A two-dimensional donor in a quarter disc with a Neumann wall: local-energy bounds

In effective atomic units, H = −½∇² − 1/r acts in the 2D continuum region r < 2, 0 < φ < π/2, with ∂ψ/∂r = 0 at r = 2 and ψ = 0 on the flat part of the boundary. Bound E, the lowest level with the angular factor sin 2φ, from both sides. Levels are counted within that sector.

Bounds are rounded outwards (lower ones down, upper ones up). Gaps come from the printed numbers.

The angular factor is an eigenfunction of the angular Laplacian with eigenvalue −4. Put r = 2x and write the radial function as r² f(x). On 0 < x < 1,
  Hf = [−x f″ − 5f′ − 4f]/(8x).
The boundary condition is f′(1) = −2f(1). If f > 0 inside, E lies between the extremes of the local energy e = Hf/f (Barta). For e to stay finite, f needs f′(0) = −(4/5)f(0) (the cusp).

For f = a₀ + a₁x + a₂x² that means 4a₀ + 5a₁ = 0 and 2a₀ + 3a₁ + 4a₂ = 0, so f = 10 − 8x + x². Then e = (5 − x)/(20 − 16x + 2x²), which is least at x = 0 and greatest at x = 1, so 0.25 ≤ E ≤ 2/3.

Degree 4 allows:
  f = 125 − 100x − 10x² + 24x³ − 5x⁴,
  f′ = −100 − 20x + 72x² − 20x³,
  f″ = −20 + 144x − 60x²,
  8x·Hf = 520x − 464x² + 64x³ + 20x⁴,
  e = (130 − 116x + 16x² + 5x³)/(250 − 200x − 20x² + 48x³ − 10x⁴).
Expand both polynomials in x^j(1 − x)^(4 − j):
j | numerator | denominator | ratio
0 | 130 | 250 | 0.5200
1 | 404 | 800 | 0.5050
2 | 448 | 880 | 0.5091
3 | 209 | 408 | 0.5123
4 | 35 | 68 | 0.5147
The denominators are positive, so f has no other zero and e is a weighted mean of the ratios. Rows 1 and 0 prove 0.5050 ≤ E ≤ 0.5200. Subdivision sharpens that to 0.5095 ≤ E ≤ 0.5200, with e least near x = 0.49.

Degree 6 does better:
  f = 4240 − 3392x − 317x² + 722x³ − 48x⁴ − 66x⁵ + 13x⁶,
  f′ = −3392 − 634x + 2166x² − 192x³ − 330x⁴ + 78x⁵,
  f″ = −634 + 4332x − 576x² − 1320x³ + 390x⁴,
  8x·Hf = 17372x − 13894x² − 1352x³ + 3162x⁴ − 516x⁵ − 52x⁶,
  e = (8686 − 6947x − 676x² + 1581x³ − 258x⁴ − 26x⁵)/(16960 − 13568x − 1268x² + 2888x³ − 192x⁴ − 264x⁵ + 52x⁶).
Expand both polynomials in x^j(1 − x)^(6 − j):
j | numerator | denominator | ratio
0 | 8686 | 16960 | 0.512146
1 | 45169 | 88192 | 0.512167
2 | 94879 | 185292 | 0.512051
3 | 103127 | 201336 | 0.512213
4 | 61249 | 119584 | 0.512184
5 | 18878 | 36864 | 0.512099
6 | 2360 | 4608 | 0.512153
Rows 2 and 3, rounded outwards, prove 0.512051 ≤ E ≤ 0.512214. Subdivision sharpens that to 0.512134 ≤ E ≤ 0.512157, with e least near x = 0.30.

The next level in the sector is Δ ≈ 4.12 higher. Polynomials fitted to flatten e about a numerical solution's energy, checked exactly, give:
degree | lower | upper | gap/Δ | seconds
4 | 0.5096 | 0.5148 | 0.0013 | 0.007
6 | 0.512139 | 0.512153 | 3.4e-6 | 0.009
8 | 0.512145776 | 0.512145789 | 3.2e-9 | 0.01

At E ≈ 0.51215 the eigenfunction's series begins 1 − 0.8x − 0.0748x² + 0.170x³ − 0.0117x⁴ − 0.0145x⁵, and f/4240 begins 1 − 0.8x − 0.0748x² + 0.170x³ − 0.0113x⁴ − 0.0156x⁵. The printed f of degree 6 has ⟨r⟩ ≈ 1.592, against 1.592 for the eigenfunction (both uncertified). Its bounds are 5.6e-6 Δ apart, while its mean energy agrees with E to 1e-8 Δ.

The sector's lowest level of H + g/r is concave in g, with slope ⟨1/r⟩. Local-energy bounds put it above 0.57816 at g = 0.1, above 0.44596 at g = −0.1 and below 0.51215 at g = 0. The two chords give 0.6601 ≤ ⟨1/r⟩ ≤ 0.6619.